How low can the lattice energy of rigid-ion Zn₄N₂O be, over all crystal structures?

Ions are modelled as classical hard spheres with central point charges: Zn²⁺ of radius 0.6 Å, N³⁻ of radius 1.45 Å and O²⁻ of radius 1.4 Å. Two ions that don't overlap have the energy Z_i Z_j/r, with r in Å, so the unit is e²/(4πε₀ Å), about 14.4 eV. The radii only define a model, which needn't reproduce a real compound. Bound E₀, the infimum of the Ewald energy per formula unit over all periodic arrangements with the composition Zn₄N₂O, at any density and with any cell.

Bounds are rounded outwards (lower ones down, upper ones up), and the separate crystals' energies up. Gaps come from the printed bounds, as does the final percentage saved, which is rounded up.

Onsager spreads each charge over its ion's surface. By Newton's theorem no pair energy changes, and the total with the self-energies Z²/(2R) is a nonnegative field energy. So E₀ ≥ −(16/0.6 + 18/1.45 + 4/1.4)/2 ≈ −(26.6667 + 12.4138 + 2.8571)/2 ≥ −20.97. Shells of like sign may overlap, since that only lowers their repulsion. So the cations' shells can grow by δ if the anions' shrink by δ. The best δ solves 16/(0.6 + δ)² = 18/(1.45 − δ)² + 4/(1.4 − δ)², and δ = 0.34 gives E₀ ≥ −(16/0.94 + 18/1.11 + 4/1.06)/2 ≈ −(17.0213 + 16.2162 + 3.7736)/2 ≥ −18.51.

The contact distances are Zn–Zn 1.2, Zn–N 2.05, Zn–O 2, N–N 2.9, N–O 2.85, O–O 2.8, and the radius ratios are 0.41 and 0.43. Each structure type (or its antitype) below has its free parameters tuned within a range and is shrunk until ions touch. Only the nearest shells are listed.
type | N around Zn | O around Zn | touching, to 0.5% | volume (Å³) | E, at most
spinel | 3 at 2.05, 1 at 3.54 | 1 at 2.02, 3 at 3.58 | Zn–N | 78.4 | −15.461
K₂NiF₄ (c/a = 2.8) | 0.5 at 2.05, 2 at 2.50 | 1 at 2.00, 0.5 at 2.05 | Zn–N, Zn–O | 89.7 | −13.887
The first is Fd-3m (origin choice 1) with a = 8.559, O at (0, 0, 0), N at (5/8, 5/8, 5/8), Zn at (0.386, 0.386, 0.386). Separate crystals, Zn₃N₂ (corundum type, −12.201) + ZnO (rock salt type, −3.495), give −15.696, which is lower.
The spinel type lies 3.049 above the better smearing bound. No shells overlap in it, so all of that is field energy.

More generally, replace each pair energy by a smooth h_ij(r) that is no larger beyond contact. If the matrix of Fourier transforms ĥ_ij(k) is positive semidefinite, the sum of h over all pairs and self-pairs is a sum of squares over k, so E₀ ≥ −[4h_ZnZn(0) + 2h_NN(0) + h_OO(0)]/2. A semidefinite program takes h_ij as a Gaussian-smoothed pair energy plus a polynomial in r² times a Gaussian, and interval arithmetic verifies it. Its dual is the relaxed optimum, a set of neighbour shells (uncertified, and counted only above 0.02 neighbours) that no crystal need have. Gaps are relative to the best lattice energy found.
method | N touching Zn | O touching Zn | h_ZnZn(0), h_NN(0), h_OO(0) | lower bound | gap | seconds (per Gaussian width)
ionic radii | – | – | 6.667, 6.207, 2.857 | −20.97 | 34% | –
shifted radii | – | – | 4.255, 8.108, 3.774 | −18.51 | 18% | –
degree 3 | 4.98 | 1.73 | 3.617, 7.739, 3.608 | −16.78 | 6.9% | 0.4
degree 7 | 4.6 | 1.57 | 3.5110, 7.7024, 3.5854 | −16.518 | 5.2% | 0.5
degree 15 | 4.54 | 1.55 | 3.428, 7.807, 3.634 | −16.480 | 5.0% | 1.3
degree 23 | 4.54 | 1.55 | 3.426, 7.809, 3.635 | −16.479 | 5.0% | 3.4
So −16.479 ≤ E₀ ≤ −15.696.

nearest shells | relaxed optimum | spinel type
Zn around Zn | 10.2 at 2.52, 18.2 at 3.86 | 3 at 2.76, 6 at 3.03
N around Zn | 4.54 at 2.05, 5.17 at 3.67 | 3 at 2.05, 1 at 3.54
O around Zn | 1.55 at 2.00, 1.8 at 3.61 | 1 at 2.02, 3 at 3.58
N around N | 8.82 at 2.90, 9.05 at 4.22 | 6 at 3.03, 12 at 5.24
O around N | 4.06 at 2.85, 2.69 at 4.17 | 6 at 3.55, 8 at 5.56
O around O | 3.14 at 4.12, 6.79 at 5.31 | 4 at 3.71, 12 at 6.05
Without the hard cores between like charges, the bound falls to −16.517, and the optimum has N–N pairs at 2.85 and N–O pairs at 2.79.

So forming Zn₄N₂O from the separate crystals above can save at most 5.0% of their lattice energy.